Is there a gap in a weighted Fredkin chain?

Each site of an infinite chain has the states |u⟩, |d⟩, and H = Σhᵢ, where hᵢ acts on 3 consecutive sites as P₁ + P₂ + P₃, with orthogonal projectors on
P₁: |udu⟩ − 4|uud⟩
P₂: 2|dud⟩ − 3|udd⟩
P₃: the span of |duu⟩, |ddu⟩
Bound Δ, the infimum of the positive spectrum over all finite defects and domain walls between zero-energy states.

All bounds are rounded outwards (lower ones down, upper ones up). The percentage width comes from the printed bounds, as does the percentage after “at least”, which is rounded down.

The moves conserve the count N(d). Up to period 3, the repeating patterns on which no term acts are u and d.

Upper bounds. H maps a finite defect in such patterns only to other shapes and positions of it, and any positive level among these is at least Δ (z is the Bloch phase per step, tried at ±1). A search of hundreds of defects for low levels gave these examples:
- …uuu d uuu… only hops, in steps of 1. On it 17H = 34 − 4z − 4z⁻¹. At z = 1 this is 26/17.
- …ddd u ddd… only hops, in steps of 1. On it 13H = 26 − 6z − 6z⁻¹. At z = 1 this is 14/13.
- …uuu ddd… reaches more than 1000 shapes. Keeping 3, 10, 40, 200, 1000 of them, always adding the narrowest neighbour (widths up to 3, 5, 7, 9, 11), and minimizing ⟨H²⟩/⟨H⟩, which ignores zero modes, gives Δ ≤ 1.17, 1.0365, 1.03512, 1.03511, 1.03511.

On 4 sites, h₁+h₂ splits the strings on which it acts into connected classes:
uuud uudu uduu: [[16,−4,0], [−4,17,−4], [0,−4,18]]/17, characteristic polynomial (x − 1)(289x² − 578x + 256), eigenvalues (17 − √33)/17, 1, (17 + √33)/17
uudd udud: [[361,−154], [−154,81]]/221, characteristic polynomial 221x² − 442x + 25, eigenvalues 0.0583, 1.94
uddu duud dudu: [[374,0,−102], [0,429,−52], [−102,−52,81]]/221, characteristic polynomial (x − 2)(221x² − 442x + 77), eigenvalues 0.193, 1.81, 2
uddd dudd ddud: [[9,−6,0], [−6,13,−6], [0,−6,17]]/13, characteristic polynomial (x − 1)(169x² − 338x + 81), eigenvalues (13 − 2√22)/13, 1, (13 + 2√22)/13
duuu (and 1 more with this spectrum): 1
dduu: 2

On 5 sites, h₁+h₂+h₃ has these lowest classes:
uuuud uuudu uuduu uduuu: [[16,−4,0,0], [−4,17,−4,0], [0,−4,34,−4], [0,0,−4,18]]/17, characteristic polynomial (x − 1)(289x³ − 1156x² + 1396x − 512), eigenvalues 0.711, 1, 1.18, 2.11
uuudd uudud uuddu uduud ududu: [[361,−154,0,0,0], [−154,289,0,−52,0], [0,0,582,0,−154], [0,−52,0,442,−52], [0,0,−154,−52,94]]/221, eigenvalues 0.194, 0.730, 1.96, 2.28, …
uuddd ududd uddud duudd dudud: [[361,−154,0,0,0], [−154,234,−102,0,0], [0,−102,442,0,−102], [0,0,0,582,−154], [0,0,−102,−154,149]]/221, eigenvalues 0.288, 0.549, 1.90, 2.38, …
udduu duuud duudu duduu: [[595,0,0,−102], [0,429,−52,0], [0,−52,442,−52], [−102,0,−52,302]]/221, eigenvalues 1.16, 1.77, 2.23, 2.84
udddu duddu dduud ddudu: [[374,−102,0,0], [−102,442,0,−102], [0,0,650,−52], [0,−102,−52,302]]/221, characteristic polynomial 2873x⁴ − 22984x³ + 65584x² − 78464x + 33072, eigenvalues 1.02, 1.54, 2.46, 2.98
udddd duddd ddudd dddud: [[9,−6,0,0], [−6,13,−6,0], [0,−6,26,−6], [0,0,−6,17]]/13, characteristic polynomial (x − 1)(169x³ − 676x² + 721x − 162), eigenvalues 0.306, 1, 1.32, 2.37
duuuu (and 1 more with this spectrum): 1

A short certificate, checked exactly, is M = 0.25{h₁,h₂} + 0.25{h₂,h₃} + 0.5{h₃,h₄} + 0.57{h₁,h₃} + 0.43{h₂,h₄} + {h₁,h₄} + ΣᵢΣ_P aᵢ(P) Pᵢ ≥ 0, where h = ΣP:
projector | a₁, a₂, a₃, a₄ | 1 − Σa
P₁ | 0.25, 0.05, 0.2, 0.1 | 0.4
P₂ | 0.1, 0.25, 0.2, 0.05 | 0.4
P₃ | 0.01, 0.49, 0.09, 0.01 | 0.4
The anticommutators have total weight 1 at each distance up to 3, as in H², and farther terms commute and have products ≥ 0. So the translates of M add up to at most H² − 0.4H, and Δ ≥ 0.4.

Lower bounds. Let εₘ be the least nonzero level of m consecutive terms with open ends. Terms more than 2 apart commute, so their products are ≥ 0, and ‖h‖ ≤ 1. Squaring the block and adding its translates, as Knabe did, then gives Δ ≥ (mεₘ − 2²)/(m − 2), which no length below makes positive. More flexibly, a semidefinite program makes Σᵢⱼhᵢhⱼ/(m − |i − j|) − γΣhᵢ/m + Y⊗1 − 1⊗Y ≥ 0 on the block, where Y acts on the excited states of m − 1 terms, within each class of strings that they connect. Over all translates Y cancels and only distant products are missing, so H² ≥ γH and Δ ≥ γ.
m | largest matrix | εₘ ≥ | in the class of | unknowns in Y | γ | seconds
3 | 5 | 0.1943 | uuudd | 24 | 0.208 | 0.05
4 | 9 | 0.3080 | uddddd | 74 | 0.688 | 0.09
5 | 14 | 0.3082 | udddddd | 230 | 0.979 | 0.1
6 | 28 | 0.3082 | uddddddd | 762 | 1.0331 | 0.3
7 | 48 | 0.3082 | udddddddd | 2576 | 1.03489 | 3
8 | 90 | 0.3082 | uddddddddd | – | not run | 0.06
9 | 165 | 0.3082 | udddddddddd | – | not run | 0.1

What mattered at m = 6. Each version of that inequality is limited by a worst block state (uncertified), whose products at distance 0, 1, … add up to about the best γ, in units of its energy. With Y = 0 it has 37, 59, 4, <1, ≈0, ≈0% of its energy on successive terms, whereas Y forces equal shares.
version | % of its energy in the leading parts of h | products by distance | γ
Y = 0 | P₂: 90, P₃: 10 | 1.000, −0.956, 0.162, ≈0, ≈0, ≈0 | 0.206
no products beyond distance 2 | P₂: 51, P₃: 49, the rest: <1 | 1.000, −0.458, −0.330 | 0.211
full | P₁: 68, P₂: 28, P₃: 4 | 1.000, −0.152, −0.211, 0.358, 0.017, 0.021 | 1.0331

So 1.03489 ≤ Δ ≤ 1.03511, a width of 0.021% of the upper bound. The level ε₉ ≤ 0.3083, with 37, 58, 5, <1, ≈0, ≈0, ≈0, ≈0, ≈0% of its energy on successive terms, lies at least 70% below Δ: the ends put it inside the bulk gap.